A Delsarte–Yudin test of the axes through an eigenspace embedding of the Taylor graph of the Higman–Sims group as a ground state of 1/r⁴ on ℝP²¹

N = 176 undirected axes in ℝ²² act as classical particles. Two at an angle θ have the distance r = sin θ. The energy E sums 1/r⁴ over all 15400 pairs, and E₀ is its minimum. The candidate is the axes through the vertices of the Taylor graph of the Higman–Sims group, which is distance-regular with intersection array {175, 72, 1; 1, 72, 175}, projected on the eigenspace 35 of its adjacency matrix and normalized.

Bounds are rounded outwards (lower ones down, upper ones up).

A vertex has 175, 175, 1 others at graph distances 1, 2, 3. The eigenvalue equation for the inner products t_i at distance i reads 175t₁ = 35, 1 + 102t₁ + 72t₂ = 35t₁, 72t₁ + 102t₂ + t₃ = 35t₂, so they are 1/5, −1/5, −1. Their squares sum to 16 over all vertices, which confirms the dimension 352/16 = 22. Opposite points share an axis, so the counts at ± each inner product are added and halved.

With t = cos²θ, a pair has f(t) = 1/(1 − t)². The zonal polynomials of ℝP²¹ are P₁ = (22t − 1)/21, P₂ = (208t² − 48t + 1)/161, P₃ = (1456t³ − 728t² + 78t − 1)/805, … Decimals are calculated from unrounded values, and then rounded.
t | partners n | f | P₁ | P₂ | P₃
1/25 | 175 | 625/576 | −1/175 | −367/100625 | 0.0013023
So E/N = ½ Σ n f = 109375/1152. The candidate's structure factors S_k = 1 + Σ n P_k are S₁ = 0, S₂ = 208/575, S₃ = 88256/71875, so it's a 1-design. Any configuration's S_k are sums of squares, and for h = Σ c_k P_k,
2E/N = 176c₀ − h(1) + Σ n (f − h) + Σ_(k≥1) c_k S_k.
A bound needs h ≤ f and c₁, c₂, … ≥ 0.

Equality needs h to touch f at the candidate's value of t, tangentially. That takes degree 1, which the design's strength covers. At t = 1/25, f = 625/576 and f′ = 15625/6912, so the tangent is h = 55625/50688 + (109375/50688) P₁. The slack f − h = (625/6912)(t − 1/25)²(37 − 25t)/(1 − t)² is nonnegative on [0, 1).

Hence E₀/N ≥ (176c₀ − h(1))/2 = (176 × 55625/50688 − 625/192)/2. Both slack sums vanish exactly on the candidate, so it is a ground state, and 94.94357 ≤ E₀/N ≤ 94.94358. Newton's products have no negative coefficient on P₁, P₂, …, so the proof works for every f with nonnegative derivatives: the candidate is universally optimal in Cohn and Kumar's sense.